Casimir bounds for a Heisenberg magnet on a graph of twelve sites and 13 bonds

Site i has spin sᵢ and spin vector Sᵢ (ħ = 1). Enclose the lowest eigenvalue E₀ of
  (a) H = S₁·S₂ + S₁·S₃ + S₂·S₄ + S₃·S₅ + S₄·S₆ + S₄·S₇ + S₅·S₇ + S₆·S₈ + S₇·S₉ + S₈·S₁₀ + S₉·S₁₀ + S₉·S₁₁ + S₁₁·S₁₂, with all spins 1
  (b) H = 2S₁·S₂ + 4S₁·S₃ + 4S₂·S₄ + 2S₃·S₅ + S₄·S₆ + S₄·S₇ + 2S₅·S₇ + 4S₆·S₈ + 2S₇·S₉ + 4S₈·S₁₀ + 2S₉·S₁₀ + 4S₉·S₁₁ + S₁₁·S₁₂, with all spins 3/2
  (c) H = 4S₁·S₂ + S₁·S₃ + 3S₂·S₄ + 3S₃·S₅ + S₄·S₆ + S₄·S₇ + 4S₅·S₇ + S₆·S₈ + S₇·S₉ + S₈·S₁₀ + 3S₉·S₁₀ + 3S₉·S₁₁ + 4S₁₁·S₁₂, with all spins 1/2

Bounds are rounded outwards (lower ones down, upper ones up). Percentages come from the rounded numbers as printed.

(a) Giving each term its own lowest eigenvalue, E₀ ≥ −26. Larger blocks can do better, and the addition of angular momenta solves some of them.

If the spins of two groups of sites add up to p ≥ q, the scalar product of their spin vectors is at least −q(p + 1). Allowing stars (a site with some of its neighbours), write H as the sum of the left sides in
  S₁₁·S₁₂ ≥ −1·2 = −2
  S₁·(S₂ + S₃) ≥ −1·3 = −3
  S₄·(S₂ + S₆ + S₇) ≥ −1·4 = −4
  S₅·(S₃ + S₇) ≥ −3
  S₈·(S₆ + S₁₀) ≥ −3
  S₉·(S₇ + S₁₀ + S₁₁) ≥ −4
So E₀ ≥ −19.

For an upper bound, take the state with
  S₁ and S₂ + S₃ (spin 2) coupled to spin 1 up, with scalar product −3 and ⟨S₁ᶻ⟩ = −1/2, ⟨S₂ᶻ⟩ = ⟨S₃ᶻ⟩ = 3/4
  S₇ and S₄ + S₅ + S₉ (spin 3) coupled to spin 2 down, with scalar product −4 and ⟨S₄ᶻ⟩ = ⟨S₅ᶻ⟩ = ⟨S₉ᶻ⟩ = −8/9, ⟨S₇ᶻ⟩ = 2/3
  S₈ and S₆ + S₁₀ (spin 2) coupled to spin 1 up, with scalar product −3 and ⟨S₆ᶻ⟩ = ⟨S₁₀ᶻ⟩ = 3/4, ⟨S₈ᶻ⟩ = −1/2
  the singlet S₁₁·S₁₂ = −2
In a group of sites at its largest spin p, Sᵢ acts as sᵢ/p times the group's spin, and an inner bond gives sᵢsⱼ. The moments follow from a rule: if spins p and q are coupled to total spin S with Sᶻ = S, the first has the mean z component [S(S+1) + p(p+1) − q(q+1)]/(2S + 2). A bond between separate factors of the state gives ⟨Sᵢᶻ⟩⟨Sⱼᶻ⟩. This gives ⟨H⟩ = −3/2 − 3/2 + (3/4)·(−8/9) + (3/4)·(−8/9) + (−8/9)·(3/4) − 4/3 − 4/3 − 3/2 − 4/3 − 3/2 + (−8/9)·(3/4) − 2 = −44/3 ≤ −14.6666.

Hence −19 ≤ E₀ ≤ −14.6666, a gap of 30% of the trial energy's depth below the spectrum's mean (at 0).

(b) Term by term, E₀ ≥ −495/4.

Allowing stars, write H as the sum of the left sides in
  3S₂·S₄ ≥ −3·(3/2)·(5/2) = −45/4
  2S₅·S₇ ≥ −2·(3/2)·(5/2) = −15/2
  S₉·S₁₁ ≥ −(3/2)·(5/2) = −15/4
  2S₁·(S₂ + S₃) ≥ −2·(3/2)·4 = −12
  2S₃·(S₁ + S₅) ≥ −12
  S₄·(S₂ + S₆ + S₇) ≥ −(3/2)·(11/2) = −33/4
  4S₈·(S₆ + S₁₀) ≥ −4·(3/2)·4 = −24
  2S₉·(S₇ + S₁₀ + S₁₁) ≥ −2·(3/2)·(11/2) = −33/2
  S₁₁·(S₉ + S₁₂) ≥ −(3/2)·4 = −6
The shared terms add up: 3 + 1 = 4 for S₂·S₄; 1 + 2 + 1 = 4 for S₉·S₁₁; 2 + 2 = 4 for S₁·S₃. So E₀ ≥ −405/4 = −101.25.

For an upper bound, take the state with
  S₁ + S₄ + S₅ (spin 9/2) and S₂ + S₃ (spin 3) coupled to spin 3/2 up, with scalar product −33/2 and ⟨S₁ᶻ⟩ = ⟨S₄ᶻ⟩ = ⟨S₅ᶻ⟩ = 11/10, ⟨S₂ᶻ⟩ = ⟨S₃ᶻ⟩ = −9/10
  S₆ + S₁₀ (spin 3) and S₈ coupled to spin 3/2 down, with scalar product −6 and ⟨S₆ᶻ⟩ = ⟨S₁₀ᶻ⟩ = −6/5, ⟨S₈ᶻ⟩ = 9/10
  S₉ + S₁₂ (spin 3) and S₁₁ coupled to spin 3/2 up, with scalar product −6 and ⟨S₉ᶻ⟩ = ⟨S₁₂ᶻ⟩ = 6/5, ⟨S₁₁ᶻ⟩ = −9/10
  S₇ᶻ = −3/2
This gives ⟨H⟩ = 2·(−11/4) + 4·(−11/4) + 4·(−11/4) + 2·(−11/4) + (11/10)·(−6/5) + (11/10)·(−3/2) + 2·(11/10)·(−3/2) + 4·(−3) + 2·(−3/2)·(6/5) + 4·(−3) + 2·(6/5)·(−6/5) + 4·(−3) − 3 = −339/4 = −84.75.

Hence −101.25 ≤ E₀ ≤ −84.75, a gap of 19% of the trial energy's depth below the spectrum's mean (at 0).

(c) Term by term, E₀ ≥ −45/2.

Allowing stars, write H as the sum of the left sides in
  3S₁₁·S₁₂ ≥ −3·(1/2)·(3/2) = −9/4
  S₁·(S₂ + S₃) ≥ −(1/2)·2 = −1
  3S₂·(S₁ + S₄) ≥ −3·(1/2)·2 = −3
  3S₅·(S₃ + S₇) ≥ −3
  S₆·(S₄ + S₈) ≥ −1
  S₇·(S₄ + S₅ + S₉) ≥ −(1/2)·(5/2) = −5/4
  2S₉·(S₁₀ + S₁₁) ≥ −2·(1/2)·2 = −2
  S₁₀·(S₈ + S₉) ≥ −1
  S₁₁·(S₉ + S₁₂) ≥ −1
Here 3 + 1 = 4 for S₁₁·S₁₂, S₅·S₇; 1 + 3 = 4 for S₁·S₂; 2 + 1 = 3 for S₉·S₁₀, S₉·S₁₁. So E₀ ≥ −31/2 = −15.5.

For an upper bound, take the state with
  S₂ and S₁ + S₄ (spin 1) coupled to spin 1/2 up, with scalar product −1 and ⟨S₁ᶻ⟩ = ⟨S₄ᶻ⟩ = 1/3, ⟨S₂ᶻ⟩ = −1/6
  S₃ + S₇ (spin 1) and S₅ coupled to spin 1/2 down, with scalar product −1 and ⟨S₃ᶻ⟩ = ⟨S₇ᶻ⟩ = −1/3, ⟨S₅ᶻ⟩ = 1/6
  the singlets S₁₁·S₁₂ = S₆·S₈ = S₉·S₁₀ = −3/4
This gives ⟨H⟩ = 4·(−1/2) + (1/3)·(−1/3) + 3·(−1/2) + 3·(−1/2) + (1/3)·(−1/3) + 4·(−1/2) − 3/4 + 3·(−3/4) + 4·(−3/4) = −119/9 ≤ −13.2222.

Hence −15.5 ≤ E₀ ≤ −13.2222, a gap of 17% of the trial energy's depth below the spectrum's mean (at 0). Numerically (uncertified) E₀ ≈ −14.2877, so the lower bound has 53% of the slack.